Two strictly correlated electrons in a dome-shaped dot with a dome-shaped core

In the continuous plane, two electrons have a density ρ that is the sum of a part ∝ (1 − r²/4)^(3/2) for r < 2, holding 1, and a part ∝ √(1 − r²/100) for r < 10, holding 1. Pairs at distance d repel with w = 1/d − 1/√(d² + 4). V is the least mean repulsion of any plan, a joint distribution of the two positions with density ρ.

Bounds on the repulsion are rounded outwards (lower ones down, upper ones up). Gaps come from the printed numbers.

The distance is at most r₁ + r₂, with equality on opposite sides of the centre. Its mean is therefore at most ∫rρ ≈ 1·0.9817 + 1·5.890 ≈ 6.872, and as w is falling and convex, V ≥ w(∫rρ) ≥ 0.00579. Convexity also makes it best to match small radii with large ones, since swapping partners brings two distances closer together whenever one pair has both larger radii. With N(r) the mean number within r, the optimal plan has N(r₁) = t and N(r₂) = 2 − t, for t uniform in (0, 1). The two radii meet at r = 1.69.

To bound its energy, cut t into K equal slices. Since w is convex, a pair's mean repulsion in a slice is at least w at its mean distance (Jensen), and at most the chord of w there, drawn across all distances that the positions' ranges allow (w at the least, if they are unbounded). For K = 5, with the chords from unrounded radii:
t | inner radius | outer radius | mean distance | repulsion ≥ | ≤
0 to 0.2 | 0 to 0.577 | 8.11 to 10.0 | 0.380 + 8.90 | 0.00241 | 0.00267
0.2 to 0.4 | 0.577 to 0.846 | 6.76 to 8.11 | 0.7163 + 7.431 | 0.00353 | 0.00374
0.4 to 0.6 | 0.846 to 1.09 | 5.37 to 6.76 | 0.967 + 6.08 | 0.00539 | 0.00581
0.6 to 0.8 | 1.09 to 1.34 | 3.72 to 5.37 | 1.2091 + 4.5822 | 0.00945 | 0.01093
0.8 to 1 | 1.34 to 1.69 | 1.69 to 3.72 | 1.4967 + 2.6006 | 0.02473 | 0.03524

Averaging over the slices, with the last upper bound standing for V in gap/V:
K | V ≥ | V ≤ | gap/V | time
1 | 0.00579 | 0.10139 | 991% | <0.01 s
2 | 0.00765 | 0.02175 | 146% | 0.01 s
5 | 0.009102 | 0.011678 | 27% | 0.01 s
20 | 0.009609 | 0.009785 | 1.8% | 0.04 s
100 | 0.0096407 | 0.0096479 | 0.075% | 0.2 s
500 | 0.00964196 | 0.00964228 | 0.0033% | 0.9 s

The dual certificate is the Kantorovich potential u, with u′(r) = w′(r + f), where f is the partner's radius, and u(∞) = 0. Then u(r₁) + u(r₂) − w(d) is greatest on the plan, where it equals 0.06057, so V = ∫ρu − 0.06057. Uncertified values:
r | N(r) | f | w(r + f) | u(r) | u(f)
0.13 | 0.011 | 9.75 | 0.00201 | 0.06049 | 0.00209
0.28 | 0.049 | 9.30 | 0.00220 | 0.06039 | 0.00237
0.5 | 0.153 | 8.45 | 0.00269 | 0.06023 | 0.00303
0.72 | 0.301 | 7.42 | 0.00355 | 0.05999 | 0.00412
0.91 | 0.452 | 6.41 | 0.00483 | 0.05970 | 0.00570
1.1 | 0.612 | 5.285 | 0.00716 | 0.05923 | 0.00850
1.3 | 0.772 | 3.9824 | 0.01226 | 0.05831 | 0.01452
1.5 | 0.907 | 2.511 | 0.02620 | 0.05615 | 0.03062
1.9 | 1.051 | 1.5775 | 0.03829 | 0.04449 | 0.05437
4.6 | 1.300 | 1.208 | 0.00938 | 0.01113 | 0.05881
6.8 | 1.606 | 0.839 | 0.00427 | 0.00501 | 0.05982
8.5 | 1.854 | 0.489 | 0.00266 | 0.00298 | 0.06024